Counting the levels of a sum of two powers

In the continuum in three dimensions, H = −∇² + V(r) (ħ = 1, mass ½), with V(r) = r^(3/2) − 0.2/√r. For E = 14, 11 and 8, limit the number N(ℓ) of levels below E with angular momentum ℓ, and the total Σ(2ℓ + 1)N(ℓ).

Limits and their constants are rounded outwards to the digits shown (lower ones down, upper ones up), before being turned into whole counts. The tables' limits and the percentages come from the printed numbers.

In t = ln r, N(ℓ) counts the levels of −d²/dt² − q below −λ², where λ = ℓ + ½ and q = r²(E − V). At E = 14, q = 0.2r^(3/2) + 14r² − r^(7/2), which peaks at r ≈ 4.0 and vanishes at 5.83. As q ≤ 97.61 ≤ 10.5², only ℓ ≤ 9 can count (Hardy). Each nodal interval needs its own share of ∫q₊^p dt, where q₊ = max(q, 0) (Bargmann for p = 1, otherwise Glaser–Martin–Grosse–Thirring):
∫q₊ dt ≈ 103.10, times 1/2, gives N ≤ 51.55/λ
∫q₊² dt ≈ 6750.0, times 3/16, gives N ≤ 1266/λ³
∫q₊⁴ dt ≈ 4.4247×10⁷, times 945/8192, gives N ≤ 5105000/λ⁷
∫√q₊ dt ≈ 16.245, times 2/π, gives N ≤ 10.35, as V is monotonic (Calogero–Cohn)
Solvable wells in t, with y ∝ r^b, give both limits. Morse's c + A(2y − y²) has ⌈(√A − √(λ² − c))/|b| − ½⌉ levels. A negative count means none. Interval arithmetic proves:
(a) Aimed at ℓ = 0, y = (r/4)² allows q ≥ 97(2y − y²), so N ≥ ⌈4.424 − λ/2⌉.
(b) Aimed at ℓ = 0, y = (r/4)^(3/2) allows q ≤ 99(2y − y²), so N ≤ ⌈6.134 − 2λ/3⌉.
The table has the three integral limits that depend on λ, which are to be rounded down, and the lettered ones, which are to be rounded up. Then come the range that all the limits prove, Calogero and Cohn's included, and the true N from a validated node count.
ℓ | p=1 | p=2 | p=4 | (a) | (b) | proved | N
0 | 103.1 | 10200 | 654000000 | 4.17 | 5.81 | 5–6 | 5
1 | 34.4 | 376 | 299000 | 3.67 | 5.14 | 4–6 | 4
2 | 20.7 | 81.1 | 8370 | 3.17 | 4.47 | 4–5 | 4
3 | 14.8 | 29.6 | 794 | 2.67 | 3.81 | 3–4 | 3
4 | 11.5 | 13.9 | 137 | 2.17 | 3.14 | 3–4 | 3
5 | 9.38 | 7.61 | 33.6 | 1.67 | 2.47 | 2–3 | 2
6 | 7.94 | 4.61 | 10.5 | 1.17 | 1.81 | 2 | 2
7 | 6.88 | 3.01 | 3.83 | 0.67 | 1.14 | 1–2 | 1
8 | 6.07 | 2.07 | 1.60 | 0.17 | 0.47 | 1 | 1
9 | 5.43 | 1.48 | 0.74 | −0.33 | −0.19 | 0 | 0
The total, 165, is bracketed by 5 + 12 + 20 + 21 + 27 + 22 + 26 + 15 + 17 = 165 and 6 + 18 + 25 + 28 + 36 + 33 + 26 + 30 + 17 = 219. For ℓ ≤ 9, Bargmann alone allows 979, and all the integrals 441. Numerically, as λ rises from ½, N drops at λ ≈ 1.32, 3.26, 5.17, 7.06 and 8.94. These have Σλ ≈ 25.75 and Σλ³ ≈ 1242, which are 50% and 98% of their Lieb–Thirring limits, 51.55 and 1266.

At E = 11, q = 0.2r^(3/2) + 11r² − r^(7/2), which peaks at r ≈ 3.4 and vanishes at 4.97. As q ≤ 55.95 ≤ 7.5², only ℓ ≤ 6 can count. The integrals are about 59.137, 2219.2, 4779600 and 12.312, so N ≤ 29.57/λ, 416.1/λ³, 551400/λ⁷ and 7.84.
(a) Aimed at ℓ = 0, y = (r/3.4)² allows q ≥ −0.11 + 56(2y − y²), so N ≥ ⌈3.241 − √(λ² + 0.11)/2⌉.
(b) Aimed at ℓ = 0, y = (r/3.4)^(3/2) allows q ≤ 56(2y − y²), so N ≤ ⌈4.489 − 2λ/3⌉.
ℓ | p=1 | p=2 | p=4 | (a) | (b) | proved | N
0 | 59.2 | 3330 | 70600000 | 2.94 | 4.16 | 3–5 | 4
1 | 19.8 | 124 | 32300 | 2.47 | 3.49 | 3–4 | 3
2 | 11.9 | 26.7 | 904 | 1.98 | 2.83 | 2–3 | 3
3 | 8.45 | 9.71 | 85.8 | 1.48 | 2.16 | 2–3 | 2
4 | 6.58 | 4.57 | 14.8 | 0.98 | 1.49 | 1–2 | 2
5 | 5.38 | 2.51 | 3.63 | 0.48 | 0.83 | 1 | 1
6 | 4.55 | 1.52 | 1.13 | −0.02 | 0.16 | 0–1 | 1
The total, 84, is bracketed by 3 + 9 + 10 + 14 + 9 + 11 = 56 and 5 + 12 + 15 + 21 + 18 + 11 + 13 = 95.

At E = 8, q = 0.2r^(3/2) + 8r² − r^(7/2), which peaks at r ≈ 2.8 and vanishes at 4.03. As q ≤ 26.94 ≤ 5.5², only ℓ ≤ 4 can count. The integrals are about 28.502, 514.722, 256850 and 8.5589, so N ≤ 14.26/λ, 96.52/λ³, 29630/λ⁷ and 5.45.
(a) Aimed at ℓ = 0, y = (r/2.8)² allows q ≥ 26(2y − y²), so N ≥ ⌈2.049 − λ/2⌉.
(b) Aimed at ℓ = 0, y = (r/2.8)^(3/2) allows q ≤ 27(2y − y²), so N ≤ ⌈2.965 − 2λ/3⌉.
ℓ | p=1 | p=2 | p=4 | (a) | (b) | proved | N
0 | 28.6 | 773 | 3800000 | 1.79 | 2.64 | 2–3 | 2
1 | 9.51 | 28.6 | 1740 | 1.29 | 1.97 | 2 | 2
2 | 5.71 | 6.18 | 48.6 | 0.79 | 1.30 | 1–2 | 1
3 | 4.08 | 2.26 | 4.61 | 0.29 | 0.64 | 1 | 1
4 | 3.17 | 1.06 | 0.80 | −0.21 | −0.03 | 0 | 0
The total, 20, is bracketed by 2 + 6 + 5 + 7 = 20 and 3 + 6 + 10 + 7 = 26.